Counting the bound states of the well e^(−r) + e^(−8r)

In the continuum in three dimensions, H = −∇² + V(r) (ħ = 1, mass ½), with V(r) = −120(e^(−r) + e^(−8r)). For E = 0, −10 and −30, limit the number N(ℓ) of levels below E with angular momentum ℓ, and the total Σ(2ℓ + 1)N(ℓ).

Limits and their constants are rounded outwards to the digits shown (lower ones down, upper ones up), before being turned into whole counts. The tables' limits and the percentages come from the printed numbers.

In t = ln r, N(ℓ) counts the levels of −d²/dt² − q below −λ², where λ = ℓ + ½ and q = r²(E − V). At E = 0, q = 120r²(1 + e^(−7r))e^(−r), which peaks at r ≈ 2.0. As q ≤ 64.97 ≤ 8.5², only ℓ ≤ 7 can count (Hardy). Each nodal interval needs its own share of ∫q₊^p dt, where q₊ = max(q, 0) (Bargmann for p = 1, otherwise Glaser–Martin–Grosse–Thirring):
∫q₊ dt = 975/8 ≈ 121.88, times 1/2, gives N ≤ 60.94/λ
∫q₊² dt = 675287225/124416 ≈ 5427.7, times 3/16, gives N ≤ 1018/λ³
∫q₊⁴ dt ≈ 1.5967×10⁷, times 945/8192, gives N ≤ 1842000/λ⁷
∫√q₊ dt ≈ 22.567, times 2/π, gives N ≤ 14.37, as V is monotonic (Calogero–Cohn)
Solvable wells in t, with y ∝ r^b, give both limits. Morse's c + A(2y − y²) has ⌈(√A − √(λ² − c))/|b| − ½⌉ levels. Pöschl and Teller's c + Ay/(1 + y)² has ⌈(√(A + b²/4) − 2√(λ² − c))/b − ½⌉ levels. A negative count means none. Interval arithmetic proves:
(a) Aimed at ℓ = 5, y = (r/1.9)^(5/4) allows q ≥ −86.72 + 600y/(1 + y)², so N ≥ ⌈19.102 − 8√(λ² + 86.72)/5⌉.
(b) Aimed at ℓ = 0, y = r/2.5 allows q ≥ −3.98 + 57(2y − y²), so N ≥ ⌈7.049 − √(λ² + 3.98)⌉.
(c) Aimed at ℓ = 5, y = (r/1.9)^(5/2) allows q ≤ 15.08 + 212y/(1 + y)², so N ≤ ⌈5.346 − 4√(λ² − 15.08)/5⌉ for λ² > 15.08.
(d) Aimed at ℓ = 0, y = (r/1.5)² allows q ≤ 0.16 + 340y/(1 + y)², so N ≤ ⌈8.734 − √(λ² − 0.16)⌉.
The table has the three integral limits that depend on λ, which are to be rounded down, and the lettered ones, which are to be rounded up. Then come the range that all the limits prove, Calogero and Cohn's included, and the true N from a validated node count.
ℓ | p=1 | p=2 | p=4 | (a) | (b) | (c) | (d) | proved | N
0 | 121.9 | 8150 | 236000000 | 4.18 | 4.99 | none | 8.44 | 5–9 | 7
1 | 40.7 | 302 | 108000 | 4.01 | 4.55 | none | 7.29 | 5–8 | 6
2 | 24.4 | 65.2 | 3020 | 3.67 | 3.85 | none | 6.27 | 4–7 | 5
3 | 17.5 | 23.8 | 287 | 3.18 | 3.02 | none | 5.26 | 4–6 | 4
4 | 13.6 | 11.2 | 49.3 | 2.55 | 2.12 | 3.53 | 4.26 | 3–4 | 3
5 | 11.1 | 6.12 | 12.1 | 1.79 | 1.19 | 2.24 | 3.25 | 2–3 | 3
6 | 9.38 | 3.71 | 3.76 | 0.93 | 0.24 | 1.18 | 2.25 | 1–2 | 2
7 | 8.13 | 2.42 | 1.38 | −0.03 | −0.72 | 0.22 | 1.25 | 0–1 | 1
The total, 179, is bracketed by 5 + 15 + 20 + 28 + 27 + 22 + 13 = 130 and 9 + 24 + 35 + 42 + 36 + 33 + 26 + 15 = 220. For ℓ ≤ 7, Bargmann alone allows 955, and all the integrals 443. Numerically, as λ rises from ½, N drops at λ ≈ 1.035, 2.212, 3.336, 4.434, 5.505, 6.549 and 7.569. These have Σλ ≈ 30.640 and Σλ³ ≈ 1017.6, which are 50% and 99.96% of their Lieb–Thirring limits, 60.94 and 1018.

At E = −10, q = 10r²(−1 + 12e^(−r) + 12e^(−8r)), which peaks at r ≈ 1.4 and vanishes at 2.48. As q ≤ 38.48 ≤ 6.5², only ℓ ≤ 5 can count. The integrals are about 56.152, 1478.7, 1526800 and 13.580, so N ≤ 28.08/λ, 277.3/λ³, 176200/λ⁷ and 8.65.
(a) Aimed at ℓ = 4, y = (r/1.4)^(5/4) allows q ≥ −3.55 + 41(2y − y²), so N ≥ ⌈4.622 − 4√(λ² + 3.55)/5⌉.
(b) Aimed at ℓ = 0, y = (r/1.4)^(3/2) allows q ≥ −0.06 + 38(2y − y²), so N ≥ ⌈3.609 − 2√(λ² + 0.06)/3⌉.
(c) Aimed at ℓ = 4, y = (r/1.3)³ allows q ≤ 11.97 + 108y/(1 + y)², so N ≤ ⌈3.000 − 2√(λ² − 11.97)/3⌉ for λ² > 11.97.
(d) Aimed at ℓ = 0, y = (r/1.1)² allows q ≤ 0.18 + 168y/(1 + y)², so N ≤ ⌈6.000 − √(λ² − 0.18)⌉.
ℓ | p=1 | p=2 | p=4 | (a) | (b) | (c) | (d) | proved | N
0 | 56.2 | 2220 | 22600000 | 3.06 | 3.23 | none | 5.74 | 4–6 | 4
1 | 18.8 | 82.2 | 10400 | 2.69 | 2.59 | none | 4.57 | 3–5 | 3
2 | 11.3 | 17.8 | 289 | 2.11 | 1.93 | none | 3.54 | 3–4 | 3
3 | 8.03 | 6.47 | 27.4 | 1.44 | 1.26 | 2.65 | 2.53 | 2–3 | 2
4 | 6.24 | 3.05 | 4.72 | 0.71 | 0.60 | 1.09 | 1.53 | 1–2 | 1
5 | 5.11 | 1.67 | 1.16 | −0.03 | −0.07 | 0.15 | 0.52 | 0–1 | 1
The total, 62, is bracketed by 4 + 9 + 15 + 14 + 9 = 51 and 6 + 15 + 20 + 21 + 18 + 11 = 91.

At E = −30, q = 30r²(−1 + 4e^(−r) + 4e^(−8r)), which peaks at r ≈ 0.83 and vanishes at 1.39. As q ≤ 15.49 ≤ 4.5², only ℓ ≤ 3 can count. The integrals are about 21.459, 224.08, 36897 and 8.2615, so N ≤ 10.73/λ, 42.02/λ³, 4257/λ⁷ and 5.26.
(a) Aimed at ℓ = 2, y = (r/0.83)^(5/4) allows q ≥ −3.68 + 19(2y − y²), so N ≥ ⌈2.987 − 4√(λ² + 3.68)/5⌉.
(b) Aimed at ℓ = 0, y = (r/0.83)^(3/2) allows q ≥ −0.05 + 15(2y − y²), so N ≥ ⌈2.081 − 2√(λ² + 0.05)/3⌉.
(c) Aimed at ℓ = 2, y = (r/0.75)³ allows q ≤ 3.39 + 52y/(1 + y)², so N ≤ ⌈1.956 − 2√(λ² − 3.39)/3⌉ for λ² > 3.39.
(d) Aimed at ℓ = 0, y = r/0.77 allows q ≤ 16(2y − y²), so N ≤ ⌈3.500 − λ⌉.
ℓ | p=1 | p=2 | p=4 | (a) | (b) | (c) | (d) | proved | N
0 | 21.5 | 337 | 545000 | 1.40 | 1.71 | none | 3.00 | 2–3 | 2
1 | 7.16 | 12.5 | 250 | 1.03 | 1.06 | none | 2.00 | 2 | 2
2 | 4.30 | 2.69 | 6.98 | 0.46 | 0.40 | 0.83 | 1.00 | 1 | 1
3 | 3.07 | 0.99 | 0.67 | −0.21 | −0.26 | −0.02 | 0.00 | 0 | 0
The total, 13, is bracketed by 2 + 6 + 5 = 13 and 3 + 6 + 5 = 14.